Two-sided bounds for a Dirac particle in the soft-core Coulomb potential

In the continuum in three dimensions (ħ = c = 1, unit mass), the radial Dirac equations are G′ + κG/r = (1 + E − V)F and F′ − κF/r = (1 − E + V)G, with V = −0.8/√(r² + 1). Bound the lowest level above −1 for κ = −1 (1s1/2), κ = −2 (2p3/2) and κ = 1 (2p1/2). Errors are relative to the binding energy 1 − E.

Bounds are rounded outwards (lower ones down, upper ones up). Errors come from the printed numbers.

Eliminating F shows that Q = ∫[(G′ + κG/r)²/(1 + E − V) + (1 − E + V)G²] dr vanishes on an eigenfunction. Its denominator is positive for E > −1, as V ≤ 0. Completing the square with any guess y(r) for −F/G gives Q ≥ ∫(1 + y²)(L − E)G² dr, where L = V + (1 − y² + y′ − 2κy/r)/(1 + y²). So E ≥ inf L. Since Q falls as E rises, any G with Q < 0 at a trial energy under 1 puts a level below it (Talman's minimax). Averages are taken in G². From a simple start, and with coefficients from convex optimization, each step adds the term that does best and can be rounded and proved in interval arithmetic, with near ties going to the shorter formula. A few of the others, picked by rank, are compared with it, using unrounded and uncertified optima. The tables give L at a few radii, the lower bound's error, and the time to round and prove it. Errors are measured from the middle of a validated node count's interval.

Take κ = −1 (1s1/2). As V ≥ −0.8/r, E ≥ √(1 − 0.8²) ≥ 0.600 (102%).
1. With y = 0.3, L = V + (0.91 + 0.6/r)/1.09 ≥ 0.751, tightest at r ≈ 1.9.
2. Adding r/√(4 + r²) removes 92% of the error. That gain would be 97% as large with r/(0.25 + r²) and 46% with r/(100 + r²). With y = 0.06 + 0.251r/√(4 + r²), y′ + 2y/r = 0.12/r + 0.502(6 + r²)/(4 + r²)^(3/2) and L ≥ 0.7981, tightest at r ≈ 1.0 and 4.0.
3. Adding r/√(1 + r²) removes 66% of the error. That gain would be 90% as large with r/(1 + r²) and 9.9% with e^(−0.5r). The constant drops out. With y = 0.194r/√(4 + r²) + 0.105r/√(1 + r²), y′ + 2y/r = 0.388(6 + r²)/(4 + r²)^(3/2) + 0.105(3 + 2r²)/(1 + r²)^(3/2) and L ≥ 0.8009, tightest at r ≈ 2.8.
4. Adding r e^(−0.5r) removes 82% of the error. That gain would be 88% as large with r/√(100 + r²) and under 1% with e^(−10r). With y = 0.185r/√(4 + r²) + 0.1295r/√(1 + r²) − 0.0199r e^(−0.5r), y′ + 2y/r = 0.37(6 + r²)/(4 + r²)^(3/2) + 0.1295(3 + 2r²)/(1 + r²)^(3/2) + 0.00995(r − 6)e^(−0.5r) and L ≥ 0.80208, tightest at r ≈ 1.3 and 4.3.
A node count gives 0.8023371 < E < 0.8023372.
step | L(0.5) | L(1.4) | L(2.6) | L(4.4) | L(7) | error | time
1 | 1.220 | 0.763 | 0.759 | 0.783 | 0.800 | 26% | 20 ms
2 | 0.8451 | 0.8011 | 0.8005 | 0.7983 | 0.8017 | 2.1% | 0.1 s
3 | 0.8019 | 0.8022 | 0.8010 | 0.8034 | 0.8099 | 0.73% | 0.2 s
4 | 0.80731 | 0.80212 | 0.80216 | 0.80209 | 0.80235 | 0.13% | 0.2 s
G = r e^(−0.5r) has ⟨V⟩ ≈ −0.313701 and ⟨0.5²/(1.8049 − V)⟩ ≈ 0.118572, whose sum is below −0.1951, so E ≤ 0.8049 (1.3%). G = r e^(−0.567√(r² + 1)) has ⟨V⟩ ≈ −0.32174829 and ⟨(0.567r/√(1 + r²))²/(1.80239 − V)⟩ ≈ 0.12413758, whose sum is below −0.19761, so E ≤ 0.80239 (0.027%). The Schrödinger equation gives about 0.80663, rest mass included, which these bounds exclude even without the node count.

Take κ = −2 (2p3/2). As V ≥ −0.8/r, E ≥ √(1 − (0.8/2)²) ≥ 0.9165 (9.1%).
1. With y = 0.195, L = V + (0.961975 + 0.78/r)/1.038025 ≥ 0.9201, tightest at r ≈ 4.8.
2. Adding r/√(4 + r²) removes 90% of the error. That gain would be 90% as large with e^(−0.5r). With y = 0.067 + 0.1281r/√(4 + r²), y′ + 4y/r = 0.268/r + 0.5124(5 + r²)/(4 + r²)^(3/2) and L ≥ 0.92316, tightest at r ≈ 1.7 and 5.9.
3. Adding r/(0.04 + r²) removes 70% of the error. That gain would be 83% as large with r e^(−r). With y = 0.123 + 0.0759r/√(4 + r²) − 0.0386r/(0.04 + r²), y′ + 4y/r = 0.492/r + 0.3036(5 + r²)/(4 + r²)^(3/2) − 4.825(1 + 15r²)/(1 + 25r²)² and L ≥ 0.92339, tightest at r ≈ 2.3 and 6.4.
A node count gives 0.92349030 < E < 0.92349031.
step | L(2) | L(3.6) | L(6.1) | L(9.4) | L(10) | error | time
1 | 0.9447 | 0.9214 | 0.9205 | 0.9220 | 0.9223 | 4.4% | 20 ms
2 | 0.92339 | 0.92361 | 0.92316 | 0.92352 | 0.92361 | 0.43% | 90 ms
3 | 0.92350 | 0.92346 | 0.92339 | 0.92343 | 0.92344 | 0.13% | 0.2 s
G = r² e^(−0.38r) has ⟨V⟩ ≈ −0.14630875 and ⟨0.38²/(1.923538 − V)⟩ ≈ 0.06984588, whose sum is below −0.076462, so E ≤ 0.923538 (0.062%). G = r^2.08 e^(−0.399r) has ⟨V⟩ ≈ −0.147784397 and ⟨(0.08/r − 0.399)²/(1.9234966 − V)⟩ ≈ 0.071280920, whose sum is below −0.0765034, so E ≤ 0.9234966 (0.0082%).

Take κ = 1 (2p1/2).
1. With y = −1.109/r + 0.15, y′ − 2y/r = 3.327/r² − 0.3/r and L ≥ 0.9046, tightest at r ≈ 0 and 4.3.
2. Adding 1/(2 + r) removes 94% of the error. That gain would be 99.9% as large with r/(0.5 + r). With y = −1.094/r + 0.2091 − 0.515/(2 + r), y′ − 2y/r = 3.282/r² − 0.4182/r + 0.515(4 + 3r)/(r(2 + r)²) and L ≥ 0.91614, tightest at r ≈ 3.9.
3. Adding r/(5 + r) removes 95% of the error. That gain would be 99% as large with 1/(10 + r). With y = −1.065/r + 0.259 − 0.72296/(2 + r) − 0.05209r/(5 + r), y′ − 2y/r = 3.195/r² − 0.518/r + 0.72296(4 + 3r)/(r(2 + r)²) + 0.05209(5 + 2r)/(5 + r)² and L ≥ 0.916785, tightest at r ≈ 1.2 and 7.5.
A node count gives 0.9168206 < E < 0.9168207.
step | L(1) | L(3.1) | L(5.4) | L(8.6) | L(10) | error | time
1 | 1.0530 | 0.9108 | 0.9066 | 0.9168 | 0.9206 | 15% | 0.1 s
2 | 0.92180 | 0.91642 | 0.91641 | 0.91700 | 0.91712 | 0.82% | 0.4 s
3 | 0.916977 | 0.916795 | 0.916789 | 0.916788 | 0.916798 | 0.043% | 0.5 s
G = r² e^(−0.42r) has ⟨V⟩ ≈ −0.16055515 and ⟨(3/r − 0.42)²/(1.916859 − V)⟩ ≈ 0.07741401, whose sum is below −0.083141, so E ≤ 0.916859 (0.046%). G = r^1.99 e^(−0.422r) has ⟨V⟩ ≈ −0.16198047 and ⟨(2.99/r − 0.422)²/(1.916849 − V)⟩ ≈ 0.07882928, whose sum is below −0.083151, so E ≤ 0.916849 (0.034%).

Without the node counts, the best bounds above put E(−2) − E(−1) between 0.12100 and 0.12142, and E(1) − E(−2) between −0.00672 and −0.00654, which fixes the sign of this spin–orbit splitting.